Slowest relaxation of a stirred mixture of 4 species

N particles react by
2A ⇌ 2B, k = 18 forward, 8 back
A + C ⇌ A + D, k = 1 forward, 2 back
A + C ⇌ B + D, k = 3 forward, 4 back
A + D ⇌ B + C, k = 6 forward, 2 back
2C ⇌ 2D, k = 1 forward, 4 back
C + D ⇌ 2D, k = 1 forward, 2 back
at rates k·nn′/N, or k·n(n − 1)/N for like reactants. Bound the master equation's least nonzero decay rate Δ, over all compositions, as N → ∞.

All bounds are rounded outwards (lower ones down, upper ones up). The percentage width comes from the printed bounds.

Write dp/dt = −Hp/N. Detailed balance holds at A:B:C:D = 2:3:2:1, so H is similar to a sum of positive terms hᵢⱼ, one for each pair of particles. It conserves n(C) + n(D). Two particles: H = [[36,−16], [−36,16]] on AA,BB; H = [[4,−2,0,−4], [−1,8,−2,0], [0,−6,2,0], [−3,0,0,4]] on AC,AD,BC,BD; H = [[2,0,−8], [0,1,−4], [−2,−1,12]] on CC,CD,DD; and H = 0 on any other pair. So a pair term has norm 52.

Upper bounds. The fractions obey a′ = −36a² − 3ac − 6ad + 16b² + 2bc + 4bd, b′ = 36a² + 3ac + 6ad − 16b² − 2bc − 4bd, c′ = −4ac + 8ad − 2bc + 4bd − 2c² − cd + 10d², d′ = 4ac − 8ad + 2bc − 4bd + 2c² + cd − 10d². Near an equilibrium, linear observables are eigenfunctions up to an error of order 1/√N, so each nonzero eigenvalue x of the linearized dynamics is at least Δ. Among the species present, its matrix is minus the Jacobian. For absent species it is instead minus the rate matrix of one such particle in that background, which counts as lost when a reaction leaves two of them. A search for equilibria with low x gave these examples. By composition A:B:C:D,
2:3:0:0 has [[144,−96,0,0], [−144,96,0,0], [0,0,14,−28], [0,0,−14,28]]/5, x²(5x − 42)(x − 48) = 0, so Δ ≤ 42/5.
0:0:2:1 has [[12,−8,0,0], [−12,8,0,0], [0,0,9,−18], [0,0,−9,18]]/3, x²(3x − 20)(x − 9) = 0, so Δ ≤ 20/3.
12:18:2:1 has [[876,−584,0,0], [−876,584,0,0], [0,0,93,−186], [0,0,−93,186]]/33, x²(11x − 93)(33x − 1460) = 0, so Δ ≤ 93/11.
2:3:2:1 has [[156,−104,0,0], [−156,104,0,0], [0,0,23,−46], [0,0,−23,46]]/8, x²(8x − 69)(2x − 65) = 0, so Δ ≤ 69/8.
2:3:4:2 has [[168,−112,0,0], [−168,112,0,0], [0,0,32,−64], [0,0,−32,64]]/11, x²(11x − 96)(11x − 280) = 0, so Δ ≤ 96/11.

Lower bounds. H² sums products of pair terms that coincide (≥ 0), share one particle (T) or are disjoint (R ≥ 0). If T + tR ≥ κH for n particles and some fixed t, averaging over the n-subsets of N particles gives T + tR(n − 3)/(N − 3) ≥ κH(N − 2)/(n − 2). For large N the left side is at most H², so Δ ≥ κ/(n − 2). For n = 3, κ is the least generalized eigenvalue away from the zero mode. On the classes of connected states on which H acts:
AAA,ABB: H = [[108,−16], [−108,16]], T = [[7776,−1152], [−7776,1152]], κ = 72
AAB,BBB: H = [[36,−48], [−36,48]], T = [[1152,−1536], [−1152,1536]], κ = 32
AAC,AAD,ABC,ABD,BBC,BBD: H = [[44,−4,0,−4,−16,0], [−2,52,−2,0,0,−16], [0,−12,6,−2,0,−8], [−6,0,−1,12,−4,0], [−36,0,0,−6,20,0], [0,−36,−3,0,0,24]], T = [[612,−336,8,−96,−176,64], [−168,1284,−48,8,32,−368], [24,−288,40,−12,0,16], [−144,24,−6,88,8,0], [−396,144,0,12,136,0], [72,−828,6,0,0,288]], 131κ⁵ − 6110κ⁴ + 81090κ³ − 253500κ² − 1036888κ + 4814352 = 0, κ = −3.670
ACC,ACD,ADD,BCC,BCD,BDD: H = [[10,−2,−8,0,−4,0], [−2,13,−8,−4,0,−8], [−2,−2,28,0,−2,0], [0,−6,0,6,0,−8], [−6,0,−12,0,7,−4], [0,−3,0,−2,−1,20]], T = [[64,−14,−128,0,−20,32], [−14,124,−212,−20,24,−168], [−32,−53,520,8,−42,16], [0,−30,48,24,0,−48], [−30,36,−252,0,52,−56], [12,−63,24,−12,−14,224]], 185κ⁵ − 8034κ⁴ + 121247κ³ − 780028κ² + 2126744κ − 1863200 = 0, κ = 1.627
CCC,CCD,CDD,DDD: H = [[6,0,−8,0], [0,4,−4,−24], [−6,−2,14,−12], [0,−2,−2,36]], T = [[24,0,−48,96], [0,42,12,−576], [−36,6,102,−396], [12,−48,−66,876]], 4κ³ − 129κ² + 801κ − 1188 = 0, κ = 2.226
That proves nothing.
For n = 4, t = 1, κ is the least generalized eigenvalue away from the zero mode. On the classes of connected states on which H acts:
AAAA,AABB,BBBB: H = [[216,−16,0], [−216,52,−96], [0,−36,96]], T + R = [[38880,−3456,1536], [−46656,6912,−9216], [7776,−3456,7680]], κ² − 260κ + 13824 = 0, κ = 130 − 2√769
AAAB,ABBB: H = [[108,−48], [−108,48]], T + R = [[11232,−4992], [−11232,4992]], κ = 104
the 8 states connected to AAAC: κ = −0.6630
the 9 states connected to AACC: κ = 0.6043
the 8 states connected to ACCC: κ = 4.948
CCCC,CCCD,CCDD,CDDD,DDDD: H = [[12,0,−8,0,0], [0,9,−4,−24,0], [−12,−3,18,−12,−48], [0,−6,−4,39,−24], [0,0,−2,−3,72]], T + R = [[120,0,−128,96,384], [0,162,8,−768,768], [−192,6,372,−336,−3360], [48,−192,−112,1278,−2160], [24,24,−140,−270,4368]], 11κ⁴ − 1208κ³ + 39288κ² − 432288κ + 1412208 = 0, κ = 5.837
That proves nothing.

Lower bounds on Δ as n grows. Knabe's version uses only the n-particle gap ε and the pair term's norm, and the other columns are κ/(n − 2):
n | largest matrix | gap ε of H ≥ | Knabe (ε − 52)/(n − 2) | t = 0 | t = 1 | t = 100 | seconds
3 | 6 | 2.009 | none | fails (≈ −3.7) | fails (≈ −3.7) | fails (≈ −3.7) | 0.02
4 | 9 | 3.078 | none | fails (≈ −0.40) | fails (≈ −0.33) | 0.703 | 0.03
5 | 12 | 4.129 | none | 0.229 | 0.283 | 0.889 | 0.07
7 | 20 | 6.221 | none | 0.609 | 0.640 | 0.968 | 0.09
10 | 36 | 9.356 | none | 0.788 | 0.807 | 1.00 | 0.2
15 | 72 | 14.57 | none | 0.893 | 0.903 | 1.01 | 0.3
25 | 182 | 25.01 | none | 0.960 | 0.966 | 1.03 | 2

So 1.03 ≤ Δ ≤ 20/3, a width of 85% of the upper bound. A worst state (uncertified) at n = 25, t = 100 has mean composition 38:58:3:1%, against 0:0:67:33% for the best equilibrium above.